The saturation field of a Heisenberg magnet on an infinite decorated chain of three sites per cell

Site i has spin sᵢ and spin vector Sᵢ (ħ = 1). H is the sum of h over all shifts of the site numbers by multiples of 3. When −BΣᵢ Sᵢᶻ is added, the fully polarized state is a ground state exactly when B ≥ B*. Enclose B* for
  (a) h = S₁·S₂ + S₁·S₃ + S₃·S₄ + S₃·S₅ + S₃·S₆, with all spins 1
  (b) h = S₁·S₂ + 3S₁·S₃ + 3S₃·S₄ + S₃·S₅ + 2S₃·S₆, with all spins 1
  (c) h = S₁·S₂ + 3S₁·S₃ + 2S₃·S₄ + 3S₃·S₅ + 3S₃·S₆, with all spins 1/2
  (d) h = S₁·S₂ + 3S₁·S₃ + 3S₃·S₄ + S₃·S₅ + 3S₃·S₆, with all spins 1

Bounds are rounded outwards (lower ones down, upper ones up). Percentages come from the rounded numbers as printed.

(a) Put nᵢ = sᵢ − Sᵢᶻ ≥ 0 and let J be the couplings. Counted from the polarized state, the energy is Σ Jnᵢnⱼ + Σ (B − Σⱼ Jsⱼ)nᵢ plus the transverse exchange. With |A|² = A†A, that exchange is the cross part of W/2, where
  W = |S₁⁺ + S₂⁺|² + (1/4)|S₃⁺ + 4S₅⁺|² + |S₃⁺ + S₄⁺ + S₆⁺|² + translates.
The rest of W is Σ κᵢSᵢ⁻Sᵢ⁺, and Sᵢ⁻Sᵢ⁺ = nᵢ(2sᵢ + 1 − nᵢ) ≤ 2sᵢnᵢ. Both W and Σ Jnᵢnⱼ are nonnegative and can be dropped. So no number of flips lowers the energy once B ≥ Σⱼ Jsⱼ + κᵢsᵢ at every site:
site | Σⱼ Jsⱼ | κᵢ | field
1 | 3 | 1 + 1 = 2 | 5
2 | 2 | 1 + 4 = 5 | 7
3 | 5 | 1/4 + 1 + 1 = 9/4 | 29/4
So B* ≤ 29/4.

One magnon, made by Σ uᵢSᵢ⁻, lowers the energy if B < Σ Jsᵢsⱼ(uᵢ − uⱼ)²/Σ sᵢuᵢ². With u = (0, 1, 5), changing sign from cell to cell,
  B* ≥ [1² + 2·5² + 6² + 10²]/[1² + 5²] = 187/26 ≥ 7.1923.

Hence 7.1923 ≤ B* ≤ 7.25, a gap of 0.80% of the lower bound.

(b) Now
  W = |S₁⁺ + S₂⁺|² + (1/4)|S₃⁺ + 4S₅⁺|² + |S₃⁺ + S₄⁺ + S₆⁺|² + |S₃⁺ + 2S₄⁺ + S₆⁺|² + translates.
It is enough that B reach these fields:
site | Σⱼ Jsⱼ | κᵢ | field
1 | 7 | 1 + 1 + 4 = 6 | 13
2 | 2 | 1 + 4 = 5 | 7
3 | 11 | 1/4 + 1 + 1 + 1 + 1 = 17/4 | 61/4
So B* ≤ 61/4.

With u = (0, 1, 8), changing sign from cell to cell,
  B* ≥ [1² + 6·8² + 9² + 2·16²]/[1² + 8²] = 978/65 ≥ 15.0461.

Hence 15.0461 ≤ B* ≤ 15.25, a gap of 1.4% of the lower bound.

(c) Now
  W = |S₁⁺ + S₂⁺|² + (1/4)|4S₁⁺ + S₃⁺|² + (3/4)|S₃⁺ + 4S₅⁺|² + |S₃⁺ + S₆⁺|² + 2|S₃⁺ + S₄⁺ + S₆⁺|² + translates.
It is enough that B reach these fields:
site | Σⱼ Jsⱼ | κᵢ | field
1 | 3 | 1 + 4 + 2 = 7 | 13/2
2 | 2 | 1 + 12 = 13 | 17/2
3 | 7 | 1/4 + 3/4 + 1 + 1 + 2 + 2 = 7 | 21/2
So B* ≤ 21/2.

With u = (0, 1, 5), changing sign from cell to cell,
  B* ≥ [(1/4)·1² + (5/4)·5² + (3/4)·6² + (3/4)·10²]/[(1/2)·1² + (1/2)·5²] = 267/26 ≥ 10.2692.

Hence 10.2692 ≤ B* ≤ 10.5, a gap of 2.2% of the lower bound.

(d) Now
  W = |S₁⁺ + S₂⁺|² + (1/4)|S₃⁺ + 4S₅⁺|² + 3|S₃⁺ + S₄⁺ + S₆⁺|² + translates.
It is enough that B reach these fields:
site | Σⱼ Jsⱼ | κᵢ | field
1 | 7 | 1 + 3 = 4 | 11
2 | 2 | 1 + 4 = 5 | 7
3 | 13 | 1/4 + 3 + 3 = 25/4 | 77/4
So B* ≤ 77/4.

With u = (0, 0, 1), changing sign from cell to cell,
  B* ≥ [7·1² + 3·2²]/[1²] = 19.

Hence 19 ≤ B* ≤ 19.25, a gap of 1.3% of the lower bound.